A Delsarte–Yudin test of orthogonal simplices with 6 and 7 vertices as a ground state of 1/r⁶ on S¹⁰

N = 13 classical particles lie on the unit sphere in ℝ¹¹, and r is the chord between two. The energy E sums 1/r⁶ over all 78 pairs, and E₀ is its minimum. The candidate is the vertices of regular simplices of 6 and 7 points, centred at 0 in mutually orthogonal subspaces.

Bounds are rounded outwards (lower ones down, upper ones up). Unlike other decimals, differences from a bound (also as percentages) use its printed value, and shares of the slack are rounded so that they add up.

The simplices contain 15 pairs with inner product −1/5 and 21 pairs with inner product −1/6, and the other 42 pairs are orthogonal.

With t = x·y = 1 − r²/2, a pair has f(t) = 1/(2 − 2t)³. The zonal polynomials of S¹⁰ are P₁ = t, P₂ = (11t² − 1)/10, P₃ = (13t³ − 3t)/10, P₄ = (65t⁴ − 26t² + 1)/40, P₅ = (17t⁵ − 10t³ + t)/8, … Decimals are calculated from unrounded values, and then rounded.
t | partners n (mean) | f | P₂ | P₃ | P₄ | P₅
−1/5 | 30/13 | 125/1728 | −7/125 | 31/625 | 1/625 | −49/3125
−1/6 | 42/13 | 27/343 | −5/72 | 19/432 | 85/10368 | −953/62208
0 | 84/13 | 1/8 | −1/10 | 0 | 1/40 | 0
So E/N = ½ Σ n f = 225457/366912. The candidate's structure factors S_k = 1 + Σ n P_k are S₁ = 0, S₂ = 1/3900, S₃ = 11309/9000, S₄ = 257411/216000, S₅ = 0.91432, so it's a 1-design. Any configuration's S_k are sums of squares, and for h = Σ c_k P_k,
2E/N = 13c₀ − h(1) + Σ n (f − h) + Σ_(k≥1) c_k S_k.
A bound needs h ≤ f and c₁, c₂, … ≥ 0.

Interpolating f at its own −1/5, −1/5, −1/6, −1/6, 0, 0 gives Newton coefficients 125/1728, 625/3456, 62425/197568, 105025/230496, 56475/76832, 248525/230496, and h = 0.22504 + 0.73752 P₁ + 1.2351 P₂ + 1.4198 P₃ + (527515/561834) P₄ + (248525/489804) P₅. It proves E₀/N ≥ −1.070, and misses the candidate by (c₂S₂ + c₃S₃ + c₄S₄ + c₅S₅)/2 ≈ 1.68.

In an ideal 2-design, the 12 partners would have Σt = −1, Σt² = 2/11. Radau quadrature puts them at −1 and the root of 121t + 9, that is at −1, −0.0744, with weights 0.12, 11.88. Let h touch f nearby. The divided differences of f at −1, −1/13, −1/13 are
order 0: 1/64, 2197/21952, 2197/21952
order 1: 4017/43904, 85683/307328
order 2: 62361/307328
Newton's products expand as
t + 1 = 1 + P₁
(t + 1)(t + 1/13) = 24/143 + (14/13) P₁ + (10/11) P₂
So h = 0.14118 + (13611/43904) P₁ + 0.18447 P₂. The slack f − h = (169/307328)(t + 1)(t + 1/13)²(698 − 969t + 369t²)/(1 − t)³ is nonnegative on [−1, 1). Hence E₀/N ≥ (13c₀ − h(1))/2 ≈ (13 × 0.14118 − 6977/10976)/2, and
0.5998 ≤ E₀/N ≤ 0.6145.

These bounds differ by 0.0147, which is 2.4% of the upper bound. Of the slack, 27.5% comes from t = −1/5, 22.3% from t = −1/6, 50.0% from t = 0 and 0.2% from S₂. The candidate is not a ground state: numerical descent reaches a verified E/N ≤ 0.6101, which is below the candidate's E/N by 0.00437, or 30% of the gap. So 0.5998 ≤ E₀/N ≤ 0.6101.

Lower degrees give 0.589 (degree 1, contacts at −0.083).